Temple and Lehmann bounds for a power plus a logarithm in the s wave

In the continuum in three dimensions, H = −∇² + V(r) (ħ = 1, mass ½), with V(r) = √r + 0.2 ln r. Bound the lowest level E with ℓ = 0, using N-term polynomials in r times r e^(−0.7r) or in r² times r e^(−0.15r²) as reduced radial functions. Errors are relative to the kinetic energy.

Bounds are rounded outwards (lower ones down, upper ones up), and Temple's parameter ρ is rounded down. Errors and the gap come from the printed numbers.

Temple's bound, E ≥ ⟨H⟩ − σ²/(ρ − ⟨H⟩) with σ² = ⟨H²⟩ − ⟨H⟩², follows from (H − E)(H − ρ) ≥ 0. It needs a ρ above ⟨H⟩ and no higher than the rest of this sector's spectrum. Interval arithmetic shows V ≥ 3.1231 − 0.00813904/sinh²(0.26r) − 2.18713716 sech²(0.26r). That Pöschl–Teller potential, a constant plus α²s(s − 1)/sinh²(αr) − α²b(b + 1) sech²(αr) with α = 0.26, s = 0.86 and b = 5.21, adds −α²(b − s − 2n)² to that constant for n nodes. It therefore has its second level at 3.1231 − (0.26·2.35)² ≈ 2.7498, so take ρ = 2.74. For reference, node counting gives 1.96336244 < E < 1.96336245, with a kinetic energy near 0.449. The tables give the N-term Ritz upper bound, that state's variance and Temple bound, and Lehmann's lower bound. Brackets give errors from the middle of the node count's interval.

For u = r e^(−0.7r), Hu/u = 1.4/r − 0.49 + √r + 0.2 ln r. ⟨1/r⟩ = 0.7, ⟨√r⟩ = 15√35 √π/112 ≈ 1.4043721 and ⟨ln r⟩ ≈ 0.58631210, so ⟨H⟩ ≈ 2.011635. The square is 1.96/r² − 1.372/r + 2.8/√r + 0.2401 − 0.98√r + r + 0.04 ln²(r) + 0.56 ln(r)/r − 0.196 ln r + 0.4√r ln r, so ⟨H²⟩ ≈ 1.9208000 − 0.9604000 + 2.2020555 + 0.2401000 − 1.3762847 + 2.1428571 + 0.0295478 + 0.0338343 − 0.1149172 + 0.4306841 ≈ 4.548277 and σ² ≈ 0.50160. Temple subtracts 0.50160/0.72837 ≈ 0.6887.
With u normalized and ru added, the matrices of 1, H and H² are S ≈ [[1, 2.14286], [2.14286, 6.12245]], H ≈ [[2.01163, 4.25506], [4.25506, 13.7174]] and G ≈ [[4.54828, 7.80657], [7.80657, 32.7977]]. From the unrounded entries, Ritz's equation is λ² − 5.09436λ + 6.19930 ≈ 0. Lehmann's bound, the best Temple bound in the span, is the root below ρ of det(G − ρH − λ(H − ρS)), here λ² − 15.6273λ + 26.5505 ≈ 0.
N | Ritz | its σ² | its Temple bound | Lehmann
1 | 2.012 (11%) | 0.502 | 1.322 (143%) | 1.322 (143%)
2 | 2.010 (10%) | 0.393 | 1.471 (110%) | 1.939 (5.4%)
3 | 1.9722 (2.0%) | 0.0403 | 1.919 (9.9%) | 1.9599 (0.77%)
4 | 1.96385 (0.11%) | 0.00461 | 1.9579 (1.2%) | 1.9619 (0.33%)
6 | 1.96353 (0.037%) | 0.00277 | 1.9599 (0.77%) | 1.96284 (0.12%)
8 | 1.9633646 (0.00048%) | 0.000111 | 1.96322 (0.032%) | 1.963319 (0.0097%)
At N = 8 (0.1 s), the Ritz state's innermost 1% of probability carries 91% of σ², and its outermost 1% carries 3%. The node count's ρ = 2.81 would take Lehmann's bound to 1.963347 (0.0034%).

For u = r e^(−0.15r²), Hu/u = 0.9 + √r − 0.09r² + 0.2 ln r. ⟨√r⟩ ≈ 1.40126, ⟨r²⟩ = 5 and ⟨ln r⟩ ≈ 0.620231, so ⟨H⟩ ≈ 1.97531. The square is 0.81 + 1.8√r + r − 0.162r² − 0.18r^(5/2) + 0.0081r⁴ + 0.04 ln²(r) + 0.36 ln r + 0.4√r ln r − 0.036r² ln r, so ⟨H²⟩ ≈ 0.8100000 + 2.5222743 + 2.0601291 − 0.8100000 − 1.4713267 + 0.3375000 + 0.0247355 + 0.2232833 + 0.4067714 − 0.1716417 ≈ 3.93173 and σ² ≈ 0.02988. Temple subtracts 0.02988/0.7647 ≈ 0.03907.
Adding r²u gives S ≈ [[1, 5], [5, 41.6667]], H ≈ [[1.97531, 9.8776], [9.8776, 98.2917]] and G ≈ [[3.93173, 19.6985], [19.6985, 243.791]]. From the unrounded entries, Ritz's equation is λ² − 4.90922λ + 5.79537 ≈ 0. Lehmann's is λ² − 5.37614λ + 6.66096 ≈ 0.
N | Ritz | its σ² | its Temple bound | Lehmann
1 | 1.976 (2.8%) | 0.0299 | 1.936 (6.1%) | 1.936 (6.1%)
2 | 1.976 (2.8%) | 0.0299 | 1.936 (6.1%) | 1.936 (6.1%)
3 | 1.9653 (0.43%) | 0.0105 | 1.951 (2.8%) | 1.9537 (2.2%)
4 | 1.9648 (0.32%) | 0.00853 | 1.9537 (2.2%) | 1.9544 (2.0%)
6 | 1.96378 (0.093%) | 0.00404 | 1.9585 (1.1%) | 1.9588 (1.0%)
8 | 1.96355 (0.042%) | 0.00240 | 1.9604 (0.66%) | 1.9606 (0.62%)
At N = 8 (0.8 s), the Ritz state's innermost 1% of probability carries 50% of σ², and its outermost 1% carries 5%.

With ρ = 2.74, the tables give at best 1.963319 ≤ E ≤ 1.9633646, a gap of 0.010%.